The ground-state spin of Fe₇ as a sulfide-bridged trigonal prism with one end capped

Site 1 is Fe²⁺ (s = 2); sites 2…7 are Fe³⁺ (s = 5/2). H = Σ J Sᵢ·Sⱼ over 12 bonds (model values, cm⁻¹):
J = 200 on 1–2, 1–3, 1–4, 2–3, 2–4, 2–5, 3–4, 3–6, 4–7, 5–6, 5–7, 6–7
Without diagonalizing, which total spin from 0 to 17 has the least energy E(S)? M is the total Sᶻ.

Bounds are rounded outwards (lower ones down, upper ones up) unless marked “about”. Differences and the percentage come from the printed bounds.

Lieb–Mattis fails on the loop 1–2–3–1, with its 3 antiferromagnetic bonds. A best collinear state turns 3, 4, 5 down and frustrates 1–2, 3–4, 6–7, for an energy −14250 + 2×3500 = −7250 and |M| = 2.

S(A) sums the spins on the sites A, and a ⊗ b → c gives the sizes of two spins and of their sum. In a coupled state Sᵢ acts as gᵢS(A) (projection theorem), with g = 1 at first. Joining A to B adds the energy K times the product S(A)·S(B), where K = Σ J gᵢgⱼ over the bonds between them:
  Align S(1,5) to 9/2: g = 4/9 for s = 2 and 5/9 for s = 5/2.
  Align S(3,7) to 5: g = 1/2.
  S(1,5) with S₂, 9/2 ⊗ 5/2 → 2: product (6 − 24.75 − 8.75)/2 = −13.75, K = 200×(4/9) + 200×(5/9) = 200, energy −2750; g scales by (24.75 − 13.75)/6 = 11/6 and −5/6.
  S(3,7) with S₄, 5 ⊗ 5/2 → 5/2: product (8.75 − 30 − 8.75)/2 = −15, K = 2×200×(1/2) = 200, energy −3000; g scales by (30 − 15)/8.75 = 12/7 and −5/7.
  S(3,4,7) with S₆, 5/2 ⊗ 5/2 → 1: product (2 − 8.75 − 8.75)/2 = −7.75, K = 2×200×(6/7) = 2400/7, energy −18600/7; g scales by 1/2 and 1/2.
  S(1,2,5) with S(3,4,6,7), 2 ⊗ 1 → 1: product (2 − 6 − 2)/2 = −3, K = 200×(3/7)×(22/27) + 200×(−5/14)×(22/27) + 200×(−5/6)×(3/7) + 200×(−5/6)×(−5/14) + 200×(1/2)×(55/54) + 200×(3/7)×(55/54) = 1700/9, energy −1700/3.
So min E ≤ −2750 − 3000 − 18600/7 − 1700/3 < −8973.8, with S = 1. A matrix-product state certifies E(1) ≤ −9430.7. Any sector with a lower bound above that is out.

Split H − 700M into solvable pieces, whose minima add up to a lower bound. M′ is a piece's own M:
  200 S₂·S₅ − 200M′ is least at 5/2 ⊗ 5/2 → 0: 200×(−8.75) − 200×0 = −1750; likewise S₃·S₆ and S₄·S₇
  100 S(5,6,7)² − 500M′ is least at spin 3/2: 100×3.75 − 500×(3/2) = −375
  100 S(1,2,3,4)² − 500M′ is least at spin 3/2: 100×3.75 − 500×(3/2) = −375
The pieces' fields total 500 on 1; 500 + 200 = 700 on 2…7. The field missing on single spins costs at most 200×2 = 400. Subtract the squares' s(s+1) terms, 5850. The sum is −3×1750 − 375 − 375 − 400 − 5850 = −12250, so at M = S, E(S) ≥ −12250 + 700S. That reaches −9430.7 at S ≈ 4.03, and excludes S ≥ 5.

A moment bound minimizes ⟨H⟩ requiring only ⟨O†O⟩ ≥ 0 for spin polynomials O of a given degree (at degree 3, scalars and vectors on connected sites), and that S² acts as S(S+1) in the moments used. Optimality adds two facts about a sector's lowest state: ⟨[H, Sᵢ·Sⱼ×Sₖ]⟩ = 0, and ⟨[O, [H, O]]⟩ ≥ 0 for O = Σ c Sᵢ·Sⱼ. Certified bounds on E(S) (costs are for S = 1), with a dash where one wasn't run:
S | multiplets | degree 1 (6 moments, <0.1 s) ≥ | degree 2 (56, <0.1 s) ≥ | + optimality (56, <0.1 s) ≥ | + degree 3 (286, 0.2 s) ≥ | trial ≤
0 | 475 | −10896.1 | −9635.3 | −9583.8 | −9430.0 | −9388.1
1 | 1365 | −10963.6 | −9669.9 | −9616.0 | −9481.5 | −9430.7
2 | 2085 | −10800.1 | −9523.5 | −9464.3 | −9348.3 | −9335.1
3 | 2555 | −10465.1 | −9136.8 | – | – | –
4 | 2745 | −9961.0 | −8578.0 | – | – | –
The spins not listed are already excluded.

Degree 1 removes none; degree 2 removes S = 3 and 4; optimality removes none; degree 3 removes S = 0 and 2. E(1) is enclosed to 50.8 cm⁻¹ (0.54% of 9430.7). So the ground state has S = 1, and not the collinear 2. The lowest level of another spin lies between −9430 + 9430.7 = 0.7 and −9388.1 + 9481.5 = 93.4 cm⁻¹ higher. In H − hM, no higher spin crosses before h = −9348.3 + 9430.7 = 82.4 cm⁻¹, about 88 T at g = 2 (0.9337 cm⁻¹ per tesla).

Uncertified mean ⟨Sᶻᵢ⟩ at M = S = 1 in the last relaxation (trial state in brackets): 1.42 (1.42) on {1}, −0.32 (−0.31) on {2,3,4}, 0.18 (0.17) on {5,6,7}.